Weighted cluster bounds for the ionic Hubbard model on a chain with triangles and four sites per cell at n = 5/4

Spin-½ electrons move on an infinite one-dimensional lattice with sites A, B, C and D in each cell. Each cell's bonds, with the far end's cell offset in brackets, are of four types:
  α: A–B, A–D, B–C, C–D
  β: A–C
  γ: B–D
  δ: A–C(1)
Coordination numbers are 4 for A and C, and 3 for B and D.

  H = −Σ_bonds t T_ij + Σ_sites [U d_i + ε n_i],

with T_ij = Σ_σ (c†_iσ c_jσ + h.c.), n_i = n_i↑ + n_i↓ and d_i = n_i↑ n_i↓. Here t = 1 and U = 5; ε = −0.5 on A and C; ε = 0.5 on B and D. There are n = 5/4 electrons per site, or 5 per cell, and e is the ground-state energy per site. How well do clusters of 2 to 8 sites, and stars, bound e from below?

Bounds are rounded outwards (lower ones down, upper ones up), and levels are rounded down unless marked “about”. Unless stated otherwise, gaps and percentages come from the printed numbers.

Single bonds. Sharing each site's terms equally among its bonds writes H − μ Σ n_i, with μ = 6.4, as a sum of two-site operators h.
  α, 4 per cell (1 = A, 2 = B): h = −T_12 + 1.25 d_1 + (5/3) d_2 − 1.725 n_1 − (59/30) n_2. With N = 0 to 4 electrons the lowest levels are 0, −2.8532, −5.0915, −5.0830 and −67/15.
  β, 1 per cell (1 = A, 2 = C): h = −T_12 + 1.25(d_1 + d_2) − 1.725(n_1 + n_2). The levels are 0, −2.725, −2.825 − 0.125√281 ≥ −4.9204, −4.925 and −4.4.
  γ, 1 per cell (1 = B, 2 = D): h = −T_12 + (5/3)(d_1 + d_2) − (59/30)(n_1 + n_2). The levels are 0, −89/30, −79/15, −157/30 and −68/15.
  δ, 1 per cell (1 = A, 2 = C): the same h as β.
A cell has ⟨Σ n_i⟩ = 5, so e ≥ [4 × (−5.0915) − 4.925 − 5.2667 − 4.925 + 6.4 × 5]/4 ≥ −0.8707.

Stars. Give each site its own terms, with μ = 4, and half of each of its bonds. Its neighbours then enter through a single orbital 2, with hopping ½√(Σt²).
  A and C: Σt² = 4 × 1², so h = −T_12 + 5 d_1 − 4.5 n_1, with lowest levels 0, −2.25 − 0.25√97 ≥ −4.7123, −5.8949, −4.25 − 0.25√17 ≥ −5.2808 and −4 for N = 0 to 4.
  B and D: Σt² = 3 × 1², so h = −√0.75 T_12 + 5 d_1 − 3.5 n_1, with lowest levels 0, −1.75 − 0.25√61 ≥ −3.7026, −2 − √6 ≥ −4.4495, −2.75 − 0.25√21 ≥ −3.8957 and −2 for N = 0 to 4.
So e ≥ [2 × (−5.8949) + 2 × (−4.4495) + 4 × 5]/4 = −0.1722.

Upper bounds come from trial states. Uncorrelated sites, filled at random so as to minimize just the on-site terms, have energy 1.125. A Hartree–Fock state in a doubled cell (local spins up to 0.40, hardly any net spin) gives e ≤ 0.4017. Matrix-product states of bond dimension 16, 40 and 100 give e ≤ 0.3674, 0.3661 and 0.3658. A gap is the distance from a lower bound to 0.3658, relative to the energy 1.125 − 0.3658 = 0.7592 gained over the uncorrelated sites.

Anderson's clusters. Averaging a ground state over the lattice's symmetries keeps its energy and gives equivalent terms equal means. The equivalent sites are A ~ C and B ~ D. So if a cluster operator h has the same total coefficient, for each type of term, as one cell of H − μ Σ n_i, then 4e − 5μ = ⟨h⟩, which is at least the lowest level λ of h over all sectors of particle number and Sᶻ. Each bound has its own best μ, and a cluster's means refer to a mixture of the lowest states of h with the right density. Several clusters (I, II, …) may share h, and then their λ add. In equal sharing, each of them counts once for every symmetric copy that it has per cell. The table gives the lower bound on e when each total is shared equally, and when the shares are optimized. Sites are named by position, so B1 is site B of cell 1.
row | sites | shape | bonds | largest sector | equal weights | optimized | gap | seconds
(a) | A0 B0 D0; A0 C0 C1 | triangle; path | 2α 1γ; 1β 1δ | 9 | −0.2612 | −0.1791 | 72% | 0.1
(b) | A0 B0 C0 D0; A0 B0 D0 C1 | complete graph; triangle, one dangling site | 4α 1β 1γ; 2α 1γ 1δ | 36 | 0.1032 | 0.2616 | 14% | 0.3
(c) | A0 B0 C0 D0 C1 | four triangles, one dangling site | 4α 1β 1γ 1δ | 100 | 0.2921 | 0.3227 | 5.7% | 0.2
(d) | A0 B0 C0 D0 B1 C1 | four triangles, two dangling sites | 5α 1β 1γ 1δ | 400 | 0.2454 | 0.3227 | 5.7% | 0.6
(e) | A0 A1 B1 C1 D1 C2 | four triangles, two dangling sites | 4α 1β 1γ 2δ | 400 | 0.3148 | 0.3461 | 2.6% | 0.3
(f) | A0 B0 C0 D0 B1 C1 D1 | five triangles | 6α 1β 2γ 1δ | 1225 | 0.2517 | 0.3233 | 5.6% | 2
(g) | A0 B0 A1 B1 C1 D1 C2 | four triangles, three dangling sites | 5α 1β 1γ 2δ | 1225 | 0.2481 | 0.3461 | 2.6% | 2
(h) | A0 B0 C0 D0 A1 B1 C1 D1 | eight triangles | 8α 2β 2γ 1δ | 4900 | 0.2756 | 0.3314 | 4.5% | 5
With equal weights (d), (f), (g) and (h) each lose to some smaller cluster. Optimized, (c) with 5 sites beats every equal-weight row. At equal size, optimized (g) beats (f) despite having fewer bonds.

Number the sites as listed, from 1. Row (a) has bonds α 12 13, γ 23 in I and β 12, δ 13 in II. Its optimized weights, at μ = 5.02, round to
  h on I = −4(T_12 + T_13)/2 − T_23 + 4.1 d_1 + 10(d_2 + d_3)/2 − 4.76 n_1 − 9.04(n_2 + n_3)/2.
  h on II = −T_12 − T_13 + 3.67 d_1 + 1.12 d_2 + 1.11 d_3 − 3.98 n_1 − 1.15 n_2 − 1.15 n_3.
With 0, 1, 2, … electrons the lowest levels are about 0.00, −7.99, −14.81, −17.223, −17.219, −15.74, −13.50 on I; 0.00, −4.57, −7.23, −8.21, −8.596, −7.91, −6.66 on II. The proved minima give e ≥ [−17.2231 − 8.5957 + 5.02 × 5]/4 = −0.1797. A separate certificate, not shown, has less rounded coefficients, and its own minima over all particle numbers give −0.1791.

Row (c) has bonds α 12 14 23 34, β 13, γ 24, δ 15. Its optimized weights, at μ = 5.24, round to
  h = −2.36(T_12 + T_14)/2 − 1.64(T_23 + T_34)/2 − T_13 − T_24 − T_15 + 6.48 d_1 + 0.49 d_3 + 3.03 d_5 + 10(d_2 + d_4)/2 − 6.95 n_1 − 1.3 n_3 − 3.23 n_5 − 9.48(n_2 + n_4)/2.
The levels are about 0.00, −8.55, −15.56, −19.31, −22.54, −24.24, −24.909, −24.912, −24.61, −23.35, −21.92. The proved minimum gives e ≥ [−24.9124 + 5.24 × 5]/4 = 0.3219. A separate certificate with less rounded coefficients gives 0.3227.

Row (d) has bonds α 12 14 23 34 56, β 13, γ 24, δ 16. Its optimized weights, at μ = 5.22, round to
  h = −2.35(T_12 + T_14)/2 − 1.64(T_23 + T_34)/2 − 0.01 T_56 − T_13 − T_24 − T_16 + 6.47 d_1 + 0.49 d_3 + 3.04 d_6 + 9.87(d_2 + d_4)/2 + 0.13 d_5 − 6.92 n_1 − 1.29 n_3 − 3.23 n_6 − 9.32(n_2 + n_4)/2 − 0.12 n_5.
The levels are about 0.00, −8.50, −15.45, −19.17, −22.37, −24.04, −24.69, −24.811, −24.808, −24.791, −24.48, −23.20, −21.76. The proved minimum gives e ≥ [−24.8106 + 5.22 × 5]/4 ≥ 0.3223. A separate certificate with less rounded coefficients gives 0.3227.

Row (e) has bonds α 23 25 34 45, β 24, γ 35, δ 14 26. In its certificate, at μ = 4.9, h is the sum over rows of the coefficient times the average of the operators.
operators | equal share | mean at equal shares (uncertified) | optimized coefficient, rounded
d_i on A and C, total 10:
  d_1, d_6 | 1/2 | 0.48 | 2.48
  d_2, d_4 | 1/2 | 0.27 | 7.52
n_i on A and C, total −10.8:
  n_1, n_6 | 1/2 | 1.47 | −2.6
  n_2, n_4 | 1/2 | 1.19 | −8.2
The terms that leave no choice add −4(T_23 + T_25 + T_34 + T_45)/4 − T_24 − T_35 − (T_14 + T_26)/2 + 10(d_3 + d_5)/2 − 8.8(n_3 + n_5)/2.
The levels are about 0.00, −7.28, −13.80, −16.47, −19.23, −20.81, −22.27, −23.114, −23.116, −22.98, −22.06, −20.80, −19.20. The proved minimum gives e ≥ [−23.1165 + 4.9 × 5]/4 ≥ 0.3458. A separate certificate with less rounded coefficients gives 0.3461. Equal weights let ⟨n_1⟩ exceed ⟨n_2⟩ by 0.28, and the optimum brings both to about 1.31.

Reweighting (e) gains 0.0313, or 61% of its gap at equal weights. By the unrounded bounds of separate runs, reweighting only n_i gives 70% of that gain and only d_i gives 51%.

The gap 0.0197 of (e) splits among the terms of H by the difference of their uncertified means:
term | coefficient per site | mean in the bound | in the best trial state | part of the gap
T_ij on α bonds | −1 | 0.4758 | 0.4921 | −0.0163
T_ij on β bonds | −0.25 | 0.5734 | 0.4871 | 0.0216
T_ij on γ bonds | −0.25 | 0.3742 | 0.3928 | −0.0047
T_ij on δ bonds | −0.25 | 0.9721 | 0.9114 | 0.0152
d_i on A and C | 2.5 | 0.3433 | 0.3315 | −0.0295
d_i on B and D | 2.5 | 0.1900 | 0.2015 | 0.0288
n_i on A and C | −0.25 | 1.3129 | 1.3036 | 0.0023
n_i on B and D | 0.25 | 1.1871 | 1.1964 | 0.0023

Result: 0.3461 ≤ e ≤ 0.3658, a gap of 2.6%. The lower bound comes from the separate certificate for row (e). The best mean-field energy found, 0.4017, is too high by 0.0359 to 0.0556.